Be³⁺ in a spherical cavity with a screening cloud: Temple and Lehmann bounds

In atomic units, H = −½∇² − 4/r + 4.5 − 1.5r² acts in the 3D continuum region r < 1, with ψ = 0 at r = 1. The terms after the first two are the potential of a uniform cloud of charge −3 that fills the ball. Enclose E, the lowest level with ℓ = 0. Levels are counted within that sector.

Bounds, including intermediate ones, are rounded outwards (lower ones down, upper ones up). Gaps and percentages come from the printed numbers.

If E < ρ ≤ E₂, the second level, then (H − E)(H − ρ) ≥ 0. That gives Temple's E ≥ ⟨H⟩ − variance/(ρ − ⟨H⟩) whenever ⟨H⟩ < ρ. The terms 4.5 − 1.5r² are at least 3. Removing the wall at r = 1 lowers every level, to the Coulomb level n = 2, so E₂ ≥ −4²/(2·2²) + 3 = 1.000. A share 0.64 of the kinetic energy holds −4/r above its level n = 1, −8/0.64. The other 0.36 sees the empty cavity, whose second level exceeds 19.73, so E₂ ≥ 0.36·19.73 − 8/0.64 + 3 ≥ −2.398. The tangent 4/r ≤ (1/8)/r² + 32 turns the empty cavity's Bessel order 1/2 into 0. That function's second positive zero exceeds 5.52, so E₂ ≥ 5.52²/2 − 32 + 3 ≥ −13.77. Take ρ = 1.

Put r = x and write the radial function as f(x). On 0 < x < 1,
  Hf = [−x f″ − 2f′ − (8 − 9x + 3x³)f]/(2x).
The measure is x² dx, and f needs f(1) = 0. The first four basis functions are
  f₁ = 1 − x,  Hf₁ = −3/x + 17/2 − (9/2)x − (3/2)x² + (3/2)x³
  f₂ = x − x²,  Hf₂ = −1/x − 1 + (17/2)x − (9/2)x² − (3/2)x³ + (3/2)x⁴
  f₃ = x² − x³,  Hf₃ = −3 + 2x + (17/2)x² − (9/2)x³ − (3/2)x⁴ + (3/2)x⁵
  f₄ = x³ − x⁴,  Hf₄ = −6x + 6x² + (17/2)x³ − (9/2)x⁴ − (3/2)x⁵ + (3/2)x⁶
i, j | ⟨fᵢ, fⱼ⟩ | ⟨fᵢ, Hfⱼ⟩ | ⟨Hfᵢ, Hfⱼ⟩
1, 1 | 1/30 | −13/420 | 2417/1680
1, 2 | 1/60 | 9/560 | 3257/3360
2, 2 | 1/105 | 31/840 | 8941/9240
1, 3 | 1/105 | 17/840 | 2049/3080
2, 3 | 1/168 | 29/840 | 4979/5280
3, 3 | 1/252 | 313/9240 | 17995/16016
1, 4 | 1/168 | 1/56 | 1423/2464
2, 4 | 1/252 | 269/9240 | 229027/240240
3, 4 | 1/360 | 1667/55440 | 592399/480480
4, 4 | 1/495 | 5041/180180 | 36589/25740

Alone, f₁ has ⟨H⟩ = −13/14 ≈ −0.93 and variance 42.30. Subtracting 42.30/1.93 ≈ 21.9 gives E ≥ −22.9.
The 2×2 secular equation 112ε² − 1128ε − 3953 = 0 has roots −2.7522 and 12.824 (rounded up), so E ≤ −2.7522. Lehmann's vector, which maximizes the Temple bound, is near
  f = 3f₁ − 2f₂ = 3 − 5x + 2x²,
  Hf = −7/x + 55/2 − (61/2)x + (9/2)x² + (15/2)x³ − 3x⁴,
with ⟨H⟩ = −68/29 ≈ −2.345 and variance 32.06. Subtracting 32.06/3.345 ≈ 9.584 gives E ≥ −11.93.
The 3×3 secular equation 176ε³ − 8280ε² + 45014ε + 251091 = 0 has roots −3.3570, 10.706 and 39.698 (rounded up), so E ≤ −3.3570. Lehmann's vector is near
  f = 5f₁ − 9f₂ + 5f₃ = 5 − 14x + 14x² − 5x³,
  Hf = −6/x + 73/2 − 89x + (151/2)x² − (3/2)x³ − 21x⁴ + (15/2)x⁵,
with ⟨H⟩ = −13287/4004 ≈ −3.3184 and variance 13.827. Subtracting 13.827/4.3184 ≈ 3.2019 gives E ≥ −6.53.
The 4×4 secular equation ε⁴ − 128.007ε³ + 3887.01ε² − 17674.0ε − 112237 ≈ 0 has roots −3.4418, 10.702, 35.926 and 84.822 (rounded up), so E ≤ −3.4418. Lehmann's vector is near
  f = 8f₁ − 21f₂ + 23f₃ − 9f₄ = 8 − 29x + 44x² − 32x³ + 9x⁴,
  Hf = −3/x + 20 − (229/2)x + 224x² − (273/2)x³ − (51/2)x⁴ + 48x⁵ − (27/2)x⁶,
with ⟨H⟩ = −301917/87854 ≈ −3.437 and variance 1.551. Subtracting 1.551/4.437 ≈ 0.350 gives E ≥ −3.787.

More polynomials close the gap, which is given relative to Δ = E₂ − E ≈ 14.1:
functions | Ritz upper | Temple with Ritz's vector | Lehmann lower | gap/Δ | seconds
1 | 0 | −23 | −23 | 1.6 | 0.002
2 | −2.7 | −13.5 | −11.8 | 0.65 | 0.002
3 | −3.3 | −6.6 | −6.4 | 0.22 | 0.004
4 | −3.44 | −3.87 | −3.76 | 0.023 | 0.005
6 | −3.44812 | −3.44935 | −3.44873 | 4.3e-5 | 0.007
8 | −3.44812738 | −3.44812794 | −3.44812760 | 1.6e-8 | 0.01

The lower bound that each floor gives, with four functions (the last is min Hψ/ψ for a polynomial with one node):
floor | ρ | Lehmann
free atom | 1 | −3.753
shared kinetic energy | −2.398 | −4.808
inverse-square tangent | −13.77 | no bound
local energy | 10.6 | −3.496
At ρ = 1, raising the lower bound from −3.76 to −3.44812760 closes 97.5% of the 4-function gap.

Local-energy bounds on the lowest level at four values of ℓ:
ℓ | lower | upper
0 | −3.449 | −3.448
1 | 6.305 | 6.306
2 | 13.818 | 13.819
3 | 22.078 | 22.079
So E lies below every level of ℓ = 1, 2 and 3.